Certifying the spin gap of a C₅H₅ anion with one square in the Hubbard model

The neutral parent is C₅H₅, with the SMILES [CH2]C1=CC=C1. Its five carbons, numbered in that order, have one π orbital each, and the five bonds are 1–2–3–4–5 and 2–5. The Hamiltonian is H = −t Σ hᵢⱼ + U Σ nᵢ↑nᵢ↓, where hᵢⱼ = Σσ (c†ᵢσ cⱼσ + h.c.) hops along a bond. Here t = 1 and U = 6, so energies are in units of t.

For six π electrons in this finite lattice model, E(S) is the lowest energy with total spin S. Which spin lies lowest, and by how much?

Bounds are rounded outwards (lower ones down, upper ones up). Gaps and percentages come from the rounded numbers.

The Hückel levels are ±2.136, ±0.662 and 0, so six free electrons close a shell below a gap of 0.662. Atom by atom, the frontier orbitals are (0, 0, 0.71, 0, −0.71) at 0 and (0.66, −0.44, −0.18, 0.56, −0.18) at 0.662.

S | multiplets | free electrons | E(S) ≤ (numerical eigenvector)
0 | 50 | −5.60 | 2.982
1 | 45 | −4.93 | 3.040
2 | 5 | −2.14 | 3.865

The trial states suggest Δ = E(1) − E(0) ≈ 0.058, but a positive lower bound on Δ needs a lower bound on E(1) above 2.982. We minimize ⟨H⟩ over moments for which ⟨A†B⟩ is a positive semidefinite matrix, and verify the dual solution in interval arithmetic. The sector enters as ⟨A†Z⟩ = 0 for Z = Σnᵢ − 6 and the total Sᶻ − S and S⁺, which annihilate a multiplet's top state. Operators that lead to an impossible sector are set to annihilate the state. Moments are averaged over the symmetry (3↔5). Rung 0 draws A and B from 1, cᵢσ, nᵢ, nᵢ↑nᵢ↓, cᵢ↑cᵢ↓ and the spins Sᵢ, and each later rung adds a family, all together with adjoints, spin-rotated images and i ↔ j.

rung | added | moments | seconds | E(0) ≥ | E(1) ≥ | Δ ≥ | Δ ≤
0 | – | 56 and 100 | 0.1 | 0.404 | 1.066 | −1.916 | 2.636
1 | nᵢ↓cᵢ↑ on the 5 atoms | 76 and 140 | 0.1 | 2.051 | 2.391 | −0.591 | 0.989
2 | Sᶻᵢcⱼ↑ + S⁻ᵢcⱼ↓ on the 5 bonds | 128 and 252 | 0.2 | 2.576 | 2.809 | −0.173 | 0.464
3 | Sᶻᵢcₖ↑ + S⁻ᵢcₖ↓ on the 4 pairs i, k two bonds apart | 179 and 382 | 0.5 | 2.751 | 2.899 | −0.083 | 0.289
4 | Sᶻᵢ(nⱼ↓ − ½)cⱼ↑ + S⁻ᵢ(nⱼ↑ − ½)cⱼ↓ on the 5 bonds | 259 and 544 | 1.0 | 2.823 | 2.975 | −0.007 | 0.217
5 | three-site density matrices, ρ ⪰ 0 on the 6 connected triples | 395 and 874 | 9.7 | 2.941 | 3.034 | 0.052 | 0.099
6 | nᵢcⱼ↑ on the 5 bonds | 455 and 998 | 13 | 2.953 | 3.037 | 0.055 | 0.087
7 | c†c and cc on all 10 pairs (the D, Q and G conditions) | 486 and 1079 | 16 | 2.958 | 3.039 | 0.057 | 0.082
8 | the spin-½ parts of c†cc, one factor per atom, on the 6 connected triples | 708 and 1641 | 57 | 2.975 | 3.039 | 0.057 | 0.065

Rung 5 is the first to prove Δ > 0, and the last bracket is 14% as wide as the expected gap. For the other spins, a certified diagonalization gives E(2) ≥ 3.864. So the ground state is a singlet, and these bounds put every other spin at least 0.057 higher. Here the sectors are small enough for verified Cholesky factorizations of H − E. With the numerical eigenvectors they give 2.9810 ≤ E(0) ≤ 2.9811 and 3.0398 ≤ E(1) ≤ 3.0399, so 0.0587 ≤ Δ ≤ 0.0589. The differences of each rung's two lower bounds, 0.340, 0.233, 0.148, 0.152, 0.093, 0.084, 0.081 and 0.064 from rung 1 on, are only estimates. At rung 8, a rotation-invariant mixture with only ⟨S²⟩ ≥ 2 has 708 moments and gives E(1) ≥ 3.011, a loss of 0.028. Keeping Sᶻ = 1 but dropping the condition on S⁺ gives 3.039, with no loss at these digits.

Some uncertified moments at rung 8, beside the symmetry-averaged trial states', are:

moment | S = 0, optimum | S = 0, trial | S = 1, optimum | S = 1, trial
⟨Sᶻ₁⟩ | 0.000 | 0.000 | 0.279 | 0.279
⟨Sᶻ₂⟩ | 0.000 | 0.000 | −0.027 | −0.027
⟨Sᶻ₃⟩ | 0.000 | 0.000 | 0.293 | 0.293
⟨Sᶻ₄⟩ | 0.000 | 0.000 | 0.162 | 0.162
⟨h₁₂⟩ | 0.970 | 0.984 | 0.935 | 0.935
⟨h₂₃⟩ | 0.657 | 0.638 | 0.695 | 0.695
⟨h₃₄⟩ | 0.848 | 0.869 | 0.730 | 0.730
electrons per orbital at −0.662 | 1.582 | 1.552 | 1.775 | 1.775
electrons per orbital at 0.000 | 1.723 | 1.810 | 1.000 | 1.000
electrons per orbital at 0.662 | 0.540 | 0.480 | 1.054 | 1.054
electrons per orbital at 2.136 | 0.307 | 0.309 | 0.310 | 0.310

For other values of U the first rungs give these lower bounds on Δ.

U | E(0) ≤ | E(1) ≤ | difference | rung 1 | rung 2 | rung 3 | rung 4 | rung 5 | rung 6 | rung 7 | rung 8
1 | −3.819 | −3.379 | 0.440 | 0.397 | 0.426 | 0.434 | 0.438 | 0.439 | 0.439 | 0.439 | 0.439
2 | −2.224 | −1.932 | 0.292 | 0.125 | 0.241 | 0.268 | 0.284 | 0.291 | 0.291 | 0.291 | 0.291
4 | 0.549 | 0.681 | 0.132 | −0.322 | −0.021 | 0.047 | 0.100 | 0.128 | 0.130 | 0.131 | 0.131
8 | 5.240 | 5.260 | 0.020 | −0.739 | −0.262 | −0.162 | −0.070 | 0.011 | 0.015 | 0.019 | 0.019
16 | 13.652 | 13.619 | −0.033 | −0.940 | −0.398 | −0.279 | −0.161 | −0.048 | −0.042 | −0.034 | −0.034